He₂³⁺ at a bond length of 1.5 in a magnetic field of 2, m = −1: a two-sided bound from Temple's inequality, and the terms that raise the lower bound

An electron moves around two fixed nuclei on the z axis: A, of charge 2, at z = −0.75, and B, of charge 2, at z = 0.75. Its distances are a from A, b from B and ρ from the axis. A magnetic field of strength 2 is parallel to z. In the symmetric gauge, and with spin left out, it adds 2²/8 times the squared distance from the axis, and 2/2 times the angular momentum about it. E is the lowest level with angular momentum −1 about the z axis. In atomic units, without the constant Coulomb energy between A and B,
  H = −∇²/2 + V, with V = −2/a − 2/b − 1 + ρ²/2.
The task is to bound E from both sides, without a basis set. Proved bounds are rounded outwards at each step, starting from unrounded values. The window and the final percentages come from the printed energies, and a number after “at most” is rounded up.

Use the prolate spheroidal coordinates λ = 2(a + b)/3 and μ = 2(a − b)/3, and let p = λ² − μ², so that λ ≥ 1, −1 ≤ μ ≤ 1 and V = 9(1 − μ²)(λ² − 1)/32 − 1 − 16λ/(3p). The lowest state is unique and has no nodes beyond those that its symmetry forces, so it is χ times a function of λ and μ that is even in μ, where χ = x − iy. As ∇²χ = 0, ∇²(χf) = χΔf, where Δf = ∇²f + 2∇χ·∇f/χ. Then
  |∇λ|² = 16(λ² − 1)/(9p), |∇μ|² = 16(1 − μ²)/(9p), ∇λ·∇μ = 0, Δλ = 64λ/(9p), Δμ = −64μ/(9p).

Let E₁ be the next level among states of this form, or the start of their continuum if there is none. On these states (H − E)(H − E₁) ≥ 0, as no level lies between. For a trial state with mean ⟨H⟩ < E₁ and variance σ² = ⟨H²⟩ − ⟨H⟩², that gives
  ⟨H⟩ − σ²/(E₁ − ⟨H⟩) ≤ E ≤ ⟨H⟩ (Temple's inequality).
E₁ may be replaced by a proved lower bound that is still above ⟨H⟩, but not by a variational estimate, which is too high. So first bound E₁ from below.

Share the kinetic energy between K = −κ∇²/2 − 2/a − 2/b and L = −η²∇²/2 + ρ²/2 − 1, with κ + η² = 1.
Take K first. In every state of this symmetry ⟨1/a⟩ = ⟨1/b⟩, so both nuclei may be put at A. Dropping the condition on parity can then only lower each level. The result is hydrogen-like, with levels −8/(κn²), and among all states with this angular momentum about the axis there is one with n = 2 below those with n = 3. So its two lowest levels are at least K₀ = −2/κ and K₁ = −8/(9κ).
Now take L. This is an oscillator with frequencies η across the axis and 0 along it, whose potential is lowest at −1. Motion along the axis is free, so the spectrum is continuous from its lowest point. So its two lowest levels are at least L₀ = 2η − 1 and L₁ = 2η − 1.
By Weyl's inequality, E₁ is at least K₁ + L₀ and at least K₀ + L₁. Scan η from 0 to 0.95 in steps of 0.05. Some of the results, including the best, are:
  η | K₁ + L₀ | K₀ + L₁
  0 | −1.89 | −3.00
  0.3 | −1.38 | −2.60
  0.6 | −1.19 | −2.93
  0.9 | −3.88 | −9.73
  0.55 | −1.18 | −2.77
The best is η = 0.55, which proves E₁ ≥ −1.18.

So use E₁ ≥ −1.18. Now take ψ = χP exp(−S). For any function g,
  H(χg exp(−S)) = χ(Wg + ∇S·∇g − Δg/2) exp(−S), with W = V + ΔS/2 − |∇S|²/2.
The variance is the mean square of Hψ/ψ − ⟨H⟩, the deviation of the local energy. Each round shows how much of it lies in a few regions, but chooses its term by scanning a fixed list of 15 terms for P and 4 for S, with S limited to three terms in all. A constant in a denominator is tried at two values, and the better is used. Terms are ranked by the lower bound that they give. The best term, one of the next four, the one with the lowest ⟨H⟩ and a few drawn at random are shortlisted and optimized more thoroughly, and the best of them is kept. A large variational calculation, which is no part of the proof, is done first to set the regions and the constants, to measure gains and to judge when to stop.
The tables below are only computed. Those of the shortlists use unrounded values, and leave out near-ties with the best. For each state that is kept, P is optimized again after S is rounded, and ⟨H⟩ and σ² are enclosed by quadrature with rigorous error bounds.

Start with S = 1.73λ and P = 1. The local energy is
  W = −29929(λ² − 1)/(11250p) + 0.28125(1 − μ²)(λ² − 1) − 1 + 184λ/(225p),
so its mean and variance follow from those of its terms, which are shown rounded:
  term | mean | covariances with the terms so far
  (λ² − 1)/p | 0.70362 | 0.03276
  (1 − μ²)(λ² − 1) | 2.4872 | 0.2547, 5.314
  λ/p | 0.60863 | −0.02881, −0.3577, 0.04515
Then ⟨H⟩ ≈ −1.6746 and σ² ≤ 0.263. Temple's correction is at most 0.263/0.494 ≤ 0.533, which proves −2.208 ≤ E ≤ −1.674.

Round 1. Of four regions, which may overlap, those with the most variance are:
  region | probability | share of σ² | mean deviation there
  min(a, b) < 0.6 | 7% | 12% | 0.27
  λ < 1.3 | 11% | 22% | 0.68
  λ > 2.71 | 10% | 41% | 0.6
With S = αλ, some shortlisted terms for P have these values of ∇S·∇g − Δg/2:
  g = λ: (16α(λ² − 1) − 32λ)/(9p)
  g = μ⁶: 16(9μ⁶ − 5μ⁴)/(3p)
With all the parameters optimized again for each shortlisted term:
  term | its coefficient | ⟨H⟩ | σ² | lower bound
  (1 − μ²)(λ² − 1) in S | 0.17 | −1.7426 | 0.0295 | −1.795
  λ in P | −8.7 | −1.7026 | 0.107 | −1.908
  μ⁶ in P | 0.048 | −1.6768 | 0.260 | −2.200
Keep (1 − μ²)(λ² − 1) in S. Rounded, S = 1.15λ + 0.17(1 − μ²)(λ² − 1) and P = 1.
Then ⟨H⟩ ≈ −1.74266 and σ² ≤ 0.0295. Temple's correction is at most 0.0295/0.562 ≤ 0.0525, which proves −1.7952 ≤ E ≤ −1.7426.

Round 2. Of four regions, which may overlap, those with the most variance are:
  region | probability | share of σ² | mean deviation there
  min(a, b) < 0.6 | 7% | 39% | −0.21
  λ < 1.3 | 9% | 45% | 0.16
  λ > 2.71 | 10% | 19% | 0.18
With S = αλ + β(1 − μ²)(λ² − 1), some shortlisted terms for P have these values of ∇S·∇g − Δg/2:
  g = 1/(5 + λ): (−16α(λ² − 1)/(5 + λ)² + 32λ/(5 + λ)² − 32βλ(1 − μ²)(λ² − 1)/(5 + λ)² − 16(λ² − 1)/(5 + λ)³)/(9p)
  g = μ²/λ: (16(7μ² − 1)/λ − 16μ²(λ² − 1)/λ³ + 96β(λ² − 1)(μ⁴ − μ²)/λ − 16αμ²(λ² − 1)/λ²)/(9p)
  g = λ²: (16(1 − 5λ²) + 32α(λ³ − λ) − 64β(λ² − λ⁴ − λ²μ² + λ⁴μ²))/(9p)
With all the parameters optimized again for each shortlisted term:
  term | its coefficient | ⟨H⟩ | σ² | lower bound
  1/(5 + λ) in P | −4.1 | −1.74499 | 0.0223 | −1.7844
  1/(5 + λ + μ) + 1/(5 + λ − μ) in P | −5.2 | −1.74643 | 0.0120 | −1.7677
  μ²/λ in P | 0.18 | −1.74208 | 0.0139 | −1.7667
  λ² in P | 0.65 | −1.74473 | 0.0207 | −1.7813
Keep μ²/λ in P, although 1/(5 + λ + μ) + 1/(5 + λ − μ) in P gives a lower ⟨H⟩. Rounded, S = 1.1λ + 0.18(1 − μ²)(λ² − 1) and P = 1 + 0.2μ²/λ.
Then ⟨H⟩ ≈ −1.74217 and σ² ≤ 0.0141. Temple's correction is at most 0.0141/0.562 ≤ 0.0251, which proves −1.7673 ≤ E ≤ −1.7421.

Round 3. Of four regions, which may overlap, those with the most variance are:
  region | probability | share of σ² | mean deviation there
  min(a, b) < 0.6 | 7% | 10% | 0.06
  λ < 1.3 | 8% | 15% | 0.14
  λ > 2.71 | 11% | 53% | 0.19
With S = αλ + β(1 − μ²)(λ² − 1), some shortlisted terms for P have these values of ∇S·∇g − Δg/2:
  g = λ³: (48(λ − 3λ³) + 48α(λ⁴ − λ²) − 96β(λ³ − λ⁵ − λ³μ² + λ⁵μ²))/(9p)
  g = λ: (16α(λ² − 1) − 32λ + 32βλ(1 − μ²)(λ² − 1))/(9p)
With all the parameters optimized again for each shortlisted term:
  term | its coefficient | ⟨H⟩ | σ² | lower bound
  λ³ in P | −0.0056 | −1.74711 | 0.00440 | −1.7549
  λ in P | 1.2 | −1.74786 | 0.00211 | −1.7516
  1/(5 + λ + μ) + 1/(5 + λ − μ) in P | −2.2 | −1.74773 | 0.00248 | −1.7521
  (1 − μ²)(λ² − 1)/λ in P | 0.11 | −1.74615 | 0.00622 | −1.7571
Keep λ in P. Rounded, S = 1.54λ + 0.157(1 − μ²)(λ² − 1) and P = 1 + 0.45μ²/λ + 1.2λ.
Then ⟨H⟩ ≈ −1.747843 and σ² ≤ 0.00215. Temple's correction is at most 0.00215/0.567 ≤ 0.00380, which proves −1.75165 ≤ E ≤ −1.74784.

Round 4. Of four regions, which may overlap, those with the most variance are:
  region | probability | share of σ² | mean deviation there
  min(a, b) < 0.6 | 7% | 14% | −0.044
  λ < 1.3 | 8% | 16% | −0.030
  λ > 2.71 | 9% | 36% | 0.045
With S = αλ + β(1 − μ²)(λ² − 1), some shortlisted terms for P have these values of ∇S·∇g − Δg/2:
  g = (1 − μ²)(λ² − 1): (64(μ² − λ²) − 32α(λ − λ³ − λμ² + λ³μ²) − 64β(λ² − μ² − λ⁴ + μ⁴ + λ⁴μ² − λ²μ⁴))/(9p)
  g = μ⁶: (48(9μ⁶ − 5μ⁴) + 192β(λ² − 1)(μ⁸ − μ⁶))/(9p)
With all the parameters optimized again for each shortlisted term:
  term | its coefficient | ⟨H⟩ | σ² | lower bound
  (1 − μ²)(λ² − 1) in P | no gain (meaning under about 1% of what is left to gain)
  μ⁶ in P | no gain
  λ² in P | −0.11 | −1.748180 | 8.64×10⁻⁴ | −1.74970
  (1 − μ²)(λ² − 1)/λ in P | −0.24 | −1.747994 | 0.00145 | −1.75055
Keep λ² in P. Rounded, S = 1.28λ + 0.15(1 − μ²)(λ² − 1) and P = 1 + 0.3μ²/λ + 0.57λ − 0.111λ².
Then ⟨H⟩ ≈ −1.748183 and σ² ≤ 8.83×10⁻⁴. Temple's correction is at most 8.83×10⁻⁴/0.568 ≤ 0.00156, which proves −1.74975 ≤ E ≤ −1.74818.

Round 5. Of four regions, which may overlap, those with the most variance are:
  region | probability | share of σ² | mean deviation there
  min(a, b) < 0.6 | 7% | 26% | −0.018
  λ < 1.3 | 8% | 25% | −0.009
  λ > 2.71 | 9% | 19% | 0.017
With S = αλ + β(1 − μ²)(λ² − 1), some shortlisted terms for P have these values of ∇S·∇g − Δg/2:
  g = λμ⁴: (96λ(2μ⁴ − μ²) + 96βλ(λ² − 1)(μ⁶ − μ⁴) + 16αμ⁴(λ² − 1))/(9p)
  g = μ⁴: (32(7μ⁴ − 3μ²) + 128β(λ² − 1)(μ⁶ − μ⁴))/(9p)
With all the parameters optimized again for each shortlisted term:
  term | its coefficient | ⟨H⟩ | σ² | lower bound
  λ³ in P | 0.013 | −1.748221 | 5.84×10⁻⁴ | −1.74925
  1/(5 + λ) in P | −4.4 | −1.748224 | 5.05×10⁻⁴ | −1.74911
  λμ⁴ in P | −0.0099 | −1.748192 | 8.28×10⁻⁴ | −1.74965
  (1 − μ²)(λ² − 1)/λ in P | −0.14 | −1.748201 | 4.83×10⁻⁴ | −1.74905
  μ⁴ in P | −0.0095 | −1.748187 | 8.47×10⁻⁴ | −1.74968
Keep (1 − μ²)(λ² − 1)/λ in P, although 1/(5 + λ) in P gives a lower ⟨H⟩. Rounded, S = 1.38λ + 0.127(1 − μ²)(λ² − 1) and P = 1 + 0.4μ²/λ + 1.24λ − 0.214λ² − 0.14(1 − μ²)(λ² − 1)/λ.
Then ⟨H⟩ ≈ −1.7481927 and σ² ≤ 5.00×10⁻⁴. Temple's correction is at most 5.00×10⁻⁴/0.568 ≤ 8.81×10⁻⁴, which proves −1.749074 ≤ E ≤ −1.748192.

Round 6. Of four regions, which may overlap, those with the most variance are:
  region | probability | share of σ² | mean deviation there
  min(a, b) < 0.6 | 7% | 10% | 0.002
  λ < 1.3 | 8% | 10% | −0.003
  λ > 2.71 | 9% | 47% | 0.002
With S = αλ + β(1 − μ²)(λ² − 1), some shortlisted terms for P have these values of ∇S·∇g − Δg/2:
  g = 1/λ: (16/λ³ + 16α/λ² + 16/λ + 32β/λ − 16α − 32βλ − 32βμ²/λ + 32βλμ²)/(9p)
With all the parameters optimized again for each shortlisted term:
  term | its coefficient | ⟨H⟩ | σ² | lower bound
  (1 − μ²)²(λ² − 1)² in P | −0.0026 | −1.748265 | 2.91×10⁻⁴ | −1.74878
  λ³ in P | 0.026 | −1.748259 | 2.59×10⁻⁴ | −1.74871
  1/λ in P | no gain
  λμ² in S | 0.054 | −1.748251 | 3.12×10⁻⁴ | −1.74880
  1/(1 + λ + μ) + 1/(1 + λ − μ) in P | no gain
Keep λ³ in P, although (1 − μ²)²(λ² − 1)² in P gives a lower ⟨H⟩. Rounded, S = 1.2λ + 0.115(1 − μ²)(λ² − 1) and P = 1 + 0.29μ²/λ + 0.81λ − 0.296λ² − 0.109(1 − μ²)(λ² − 1)/λ + 0.0252λ³.
Then ⟨H⟩ ≈ −1.7482579 and σ² ≤ 2.67×10⁻⁴. Temple's correction is at most 2.67×10⁻⁴/0.568 ≤ 4.71×10⁻⁴, which proves −1.748729 ≤ E ≤ −1.748257.

Round 7. Of four regions, which may overlap, those with the most variance are:
  region | probability | share of σ² | mean deviation there
  min(a, b) < 0.6 | 7% | 15% | −0.005
  λ < 1.3 | 8% | 9% | 0.001
  λ > 2.71 | 9% | 36% | −0.004
With all the parameters optimized again for each shortlisted term:
  term | its coefficient | ⟨H⟩ | σ² | lower bound
  μ² in S | 0.035 | −1.748273 | 2.20×10⁻⁴ | −1.74866
  λμ⁴ in P | −0.013 | −1.748268 | 2.12×10⁻⁴ | −1.74864
  λμ² in S | 0.035 | −1.748282 | 1.84×10⁻⁴ | −1.74860
  μ⁴ in S | 0.0069 | −1.748267 | 2.31×10⁻⁴ | −1.74867
Keep λμ² in S. Rounded, S = 1.24λ + 0.116(1 − μ²)(λ² − 1) + 0.03λμ² and P = 1 + 0.43μ²/λ + 1.28λ − 0.393λ² − 0.21(1 − μ²)(λ² − 1)/λ + 0.0307λ³.
Then ⟨H⟩ ≈ −1.7482807 and σ² ≤ 1.89×10⁻⁴. Temple's correction is at most 1.89×10⁻⁴/0.568 ≤ 3.33×10⁻⁴, which proves −1.748614 ≤ E ≤ −1.748280.

Round 8. Of four regions, which may overlap, those with the most variance are:
  region | probability | share of σ² | mean deviation there
  min(a, b) < 0.6 | 7% | 31% | −0.007
  λ < 1.3 | 8% | 22% | −0.003
  λ > 2.71 | 9% | 36% | within ±0.0005
With S = αλ + β(1 − μ²)(λ² − 1) + γλμ², some shortlisted terms for P have these values of ∇S·∇g − Δg/2:
  g = 1/λ²: (−48(λ² − 1)/λ⁴ − 32α(λ² − 1)/λ³ + 64/λ² − 64β(1 − μ²)(λ² − 1)/λ² − 32γμ²(λ² − 1)/λ³)/(9p)
  g = 1/(1 + λ): (−16α(λ² − 1)/(1 + λ)² + 32λ/(1 + λ)² − 32βλ(1 − μ²)(λ² − 1)/(1 + λ)² − 16γμ²(λ² − 1)/(1 + λ)² − 16(λ² − 1)/(1 + λ)³)/(9p)
  g = λμ⁴: (96λ(2μ⁴ − μ²) + 96βλ(λ² − 1)(μ⁶ − μ⁴) + 128γλ²(μ⁴ − μ⁶) + 16αμ⁴(λ² − 1) + 16γμ⁶(λ² − 1))/(9p)
  g = μ²: (16(5μ² − 1) + 64β(λ² − 1)(μ⁴ − μ²) + 64γλ(μ² − μ⁴))/(9p)
With all the parameters optimized again for each shortlisted term:
  term | its coefficient | ⟨H⟩ | σ² | lower bound
  1/λ² in P | −0.027 | −1.7482840 | 1.70×10⁻⁴ | −1.748583
  1/(1 + λ) in P | −0.31 | −1.7482835 | 1.78×10⁻⁴ | −1.748596
  λμ⁴ in P | no gain
  μ² in P | 0.20 | −1.7482876 | 1.38×10⁻⁴ | −1.748530
  1/(1 + λ + μ) + 1/(1 + λ − μ) in P | no gain
Keep μ² in P. Rounded, S = 1.14λ + 0.128(1 − μ²)(λ² − 1) + 0.06λμ² and P = 1 + 0.13μ²/λ + 0.523λ − 0.209λ² − 0.0665(1 − μ²)(λ² − 1)/λ + 0.0175λ³ + 0.215μ².
Then ⟨H⟩ ≈ −1.7482876 and σ² ≤ 1.42×10⁻⁴. Temple's correction is at most 1.42×10⁻⁴/0.568 ≤ 2.50×10⁻⁴, which proves −1.748538 ≤ E ≤ −1.748287.
Only eight rounds were planned, so stop here.

The window is 2.5×10⁻⁴ wide, at most 9.2×10⁻⁵ of the binding energy below the continuum for this symmetry at 1. The large variational calculation gives E ≈ −1.748304 and E₁ ≤ −0.23 (computed). So 93% of the window lies below E, and a better bound on E₁ could cut Temple's correction by at most 63%.